Is Seidl's plan optimal for two electrons with a softened Coulomb repulsion?

On a continuous line, the unit cells from x = 0 to 10 have constant densities ρ = A 0.1, B 0.1, C 0.3, D 0.3, E 0.2, F 0.1, G 0.1, H 0.3, J 0.3, K 0.2. Pairs at distance d repel with w = 1/√(d² + 42.25). V is the least mean repulsion of any plan, a joint distribution of the 2 positions with density ρ.

Bounds on V are rounded outwards (lower ones down, upper ones up), and percentages come from the printed numbers. Numbers after “at least” are rounded down, and those after “within” up, as is the constant κ.

With ∫xρ = 10.8 and ∫x²ρ ≈ 73.87, the mean d² of a pair is at most 2(73.87 − 116.64/2) = 31.1, which would need a fixed centre of mass. As w is falling and convex in d², V ≥ 0.116.

The running totals of ρ are 0.1, 0.2, 0.5, 0.8, 1, 1.1, 1.2, 1.5, 1.8, 2. Seidl's plan puts particles where they reach t and t + 1, for t uniform in (0, 1), moving linearly through
t | positions | repulsion, at the unrounded positions
0 | 0, 5 | 0.122
0.1 | 1, 6 | 0.122
0.2 | 2, 7 | 0.122
0.5 | 3, 8 | 0.122
0.8 | 4, 9 | 0.122
1 | 5, 10 | 0.122
Integrating over t gives V ≤ 0.12194216. The plan would be optimal if w were convex in d, but w is concave below d ≈ 4.60. The tangent at d = 8.27 stays under w down to 0, and using it on that stretch makes w convex and gives V ≥ 0.11830519. The two differ because neighbours come within 5.00.

A plan on cell centres becomes a continuous one, with the same distances, when all particles slide together across their cells. This one gives V ≤ 0.12130:
probability | cells | d | repulsion, rounded
0.1 | AH | 7 | 0.10468
0.1 | BH | 6 | 0.11305
0.1 | CH | 5 | 0.12194
0.2 | CJ | 6 | 0.11305
0.1 | DJ | 5 | 0.12194
0.2 | DK | 6 | 0.11305
0.1 | EF | 1 | 0.15206
0.1 | EG | 2 | 0.14704

For a lower bound, take any plan and round each coordinate up or down at random, independently and without bias, to a mesh of spacing h. That adds a variance of h²/6 on average, so if w″ ≤ κ the repulsion rises by at most κh²/6 for each pair. Here w″ peaks at d² = 63.375, and κ = 0.000737 suffices. Whatever the plan, each cell's weight goes equally to its ends, giving node occupations m. So for any potential u on the nodes, the rounded plan costs at least the mesh bound, Σmu + min(repulsion − Σu), minimized over all their configurations. For h = 1, with an optimal u rounded:
x = 0, 1, 2, 3, 4, 5, 6, 7, 8, 9, 10: m = 0.05, 0.1, 0.2, 0.3, 0.25, 0.15, 0.1, 0.2, 0.3, 0.25, 0.1; u = 0, 0.00836, 0.01721, 0.02611, 0.035, 0.04002, 0.03823, 0.03087, 0.02202, 0.01313, 0.00423
Rounded down, Σmu is 0.047172 and the minimum is 0.073806, with particles at 5 and 5.

Finer meshes, with upper bounds from sliding plans across cells of side h (the best of which stands for V in gap/V), give
h | nodes | mesh bound | κh²/6, rounded up | V ≥ | V ≤ | gap/V | time
1 | 11 | 0.12097 | 0.00013 | 0.12084 | 0.12130 | 0.38% | 0.02 s
1/2 | 21 | 0.121062 | 0.000031 | 0.121031 | 0.121147 | 0.096% | 0.01 s
1/4 | 41 | 0.1210877 | 0.0000077 | 0.1210800 | 0.1211080 | 0.023% | 0.01 s
1/8 | 81 | 0.1210935 | 0.0000020 | 0.1210915 | 0.1210982 | 0.0055% | 0.03 s
1/16 | 161 | 0.12109463 | 0.00000048 | 0.12109415 | 0.12109593 | 0.0015% | 0.05 s
1/32 | 321 | 0.12109508 | 0.00000012 | 0.12109496 | 0.12109537 | 0.00034% | 0.1 s

In the finest mesh plan, particles come as close as 0.031, and the centre of mass has variance 0.77, against 1.5 in Seidl's. A particle's mean distance to its nearest neighbour, by its cell, is (uncertified)
cell | A | B | C | D | E | F | G | H | J | K
Seidl's plan | 5.00 | 5.00 | 5.00 | 5.00 | 5.00 | 5.00 | 5.00 | 5.00 | 5.00 | 5.00
mesh plan | 6.53 | 5.90 | 5.56 | 5.64 | 1.98 | 0.75 | 3.48 | 5.88 | 5.56 | 5.72

The best of these bounds are 0.12109496 ≤ V ≤ 0.12109537, so Seidl's plan is too high by at least 0.69%. Changing the range in w = 1/√(d² + s), and taking the better of the mesh h = 1/16 and the bounds from Seidl's plan:
s | V ≥ | V ≤ | Seidl's plan | which is
4 | 0.1856 | 0.1857 | 0.1857 | optimal, as the tangent at d = 2.55 leaves w unchanged at all its distances
16 | 0.156168 | 0.156174 | 0.156174 | within 0.0039%, but not proved optimal
110.25 | 0.08507 | 0.08508 | 0.08599 | too high by at least 1.0%
380.25 | 0.049379 | 0.049380 | 0.049676 | too high by at least 0.59%